Stark shift of isobutyraldehyde at 15 kV/cm

Treat isobutyraldehyde (SMILES CC(C)C=O), with the dihedral H–C–C–O near 115°, as a rigid rotor with principal axes a, b and c, ignoring nuclear spin and any torsion or inversion (whose tunnelling can average away a component of a real dipole). Its calculated dipole (B3LYP/def2-SVPD) is 2.62 D along the a axis, 0.77 D along the b axis and 0.91 D along the c axis. With no angular momentum about the field, a state is a function of the field's direction n = (x, y, z) in the frame (a, b, c). In GHz, with its rounded rotational constants, a coupling of 0.5034 per D·kV/cm and L = −i n×∇ on the unit sphere,

H = 7.5 L_x² + 4.06 L_y² + 2.94 L_z² − 19.8x − 5.8y − 6.9z.

Bound its lowest eigenvalue E, and how well 15 kV/cm orients the dipole. All claims are about this model, not about experiment.

Bounds, including derived ones and any figure marked "at least", are rounded outwards (lower ones down, upper ones up), and the field term's minimum is rounded down. Gaps and percentages come from the printed bounds.

The field term alone gives E ≥ −21.7553. To use the kinetic energy, take Barta's bound E ≥ min Hψ/ψ with ψ = exp(k·n). The linear part of this local energy is (7k_x − 19.8)x + (10.44k_y − 5.8)y + (11.56k_z − 6.9)z, and the rest is −7.5(n×k)_x² − 4.06(n×k)_y² − 2.94(n×k)_z². Cancelling the linear part, with k ≈ (2.83, 0.556, 0.597), proves E ≥ −36.5, worse than before. The better choice k = (1.28, 0.3, 0.343) has

Hψ/ψ ≈ −10.84x − 2.668y − 2.935z − 0.742x² + 2.258xy + 3.565xz − 5.699y² + 1.544yz − 7.327z².

Add 7.9(x² + y² + z² − 1), which is zero, and complete the squares:

7.158(x + 0.1577y + 0.249z − 0.7572)² + 2.023(y + 0.2426z − 0.2369)² + 0.0102(z − 0.1468)² − 12.118.

Done in exact fractions, this gives E ≥ −12.12.

From above, k = (1.6, 0.36, 0.4) has |⟨n⟩| = coth 2|k| − 1/(2|k|) = 0.7061439, with |k| = 1.688076, and energy (0.7061439/1.688076)(3.5·1.6² + 5.22·0.36² + 5.78·0.4² − 19.8·1.6 − 5.8·0.36 − 6.9·0.4). Hence E ≤ −10.862.

For a convergent ladder, keep the spherical harmonics up to J, and within the rest replace the field term by its minimum, about −21.7553. That lowers H and leaves only shell J + 1 coupled; higher shells lie above 2.94(J + 2)(J + 3) − 21.7553. At J = 0 the coupled levels solve E = −19.8²/[3(−14.76 − E)] − 5.8²/[3(−11.32 − E)] − 6.9²/[3(−10.20 − E)], and the bound is the least of all these.

J | lower | Ritz (upper) | gap/|E| | time
0 | −22 | 0 | 201% | 4 ms
1 | −13.4 | −9.3 | 38% | 5 ms
2 | −11.01 | −10.81 | 1.8% | 6 ms
3 | −10.9265 | −10.9222 | 0.039% | 5 ms
4 | −10.925353 | −10.925305 | 0.00044% | 7 ms
5 | −10.925344 | −10.925343 | 9.2×10⁻⁶% | 8 ms

So the exponentials miss E by 11% from below and 0.58% from above, and the ladder passes them at J = 2 and J = 3. Second-order perturbation theory, −(19.8²/7 + 5.8²/10.44 + 6.9²/11.56)/3 = −21.1, is too low by at least 10. Harmonic libration about the field, with quanta 11.96 and 13.86, gives half their sum less 21.7553, or −8.85, too high by at least 2.0. Taken alone, the dipole along a gives [−9.8713, −9.8712], the dipole along b gives [−1.0061, −1.0060] and the dipole along c gives [−1.2734, −1.2733]; their sum is too low by at least 1.2.

E is concave in the field, and its slope against the relative field is −√(19.8² + 5.8² + 6.9²)⟨cos⟩, for the angle between dipole and field. At 14.85 and 15.15 kV/cm it is at least −10.77298 and −11.07805, against at most −10.92534 midway. So (−10.77298 + 10.92534)/0.01 ≤ √(19.8² + 5.8² + 6.9²)⟨cos⟩ ≤ (−10.92534 + 11.07805)/0.01, and for isobutyraldehyde ⟨cos⟩ lies in [0.7003, 0.7020]. The last Ritz state has ⟨n⟩ = (0.666, 0.154, 0.17), uncertified, for a dipole along (0.91, 0.267, 0.317). The next eigenvalue of this H, 7 above E without a field, lies in [4.141660, 4.141668] by the last row's matrices, which is 15.0670 to 15.0671 above it.

Gaps and ratios use the printed bounds unless stated. Intermediate decimals and uncertified values are each rounded from full precision, but the libration estimate uses the printed ones. The comparisons with E use the table's best bounds, which are tighter than the worked exponentials'.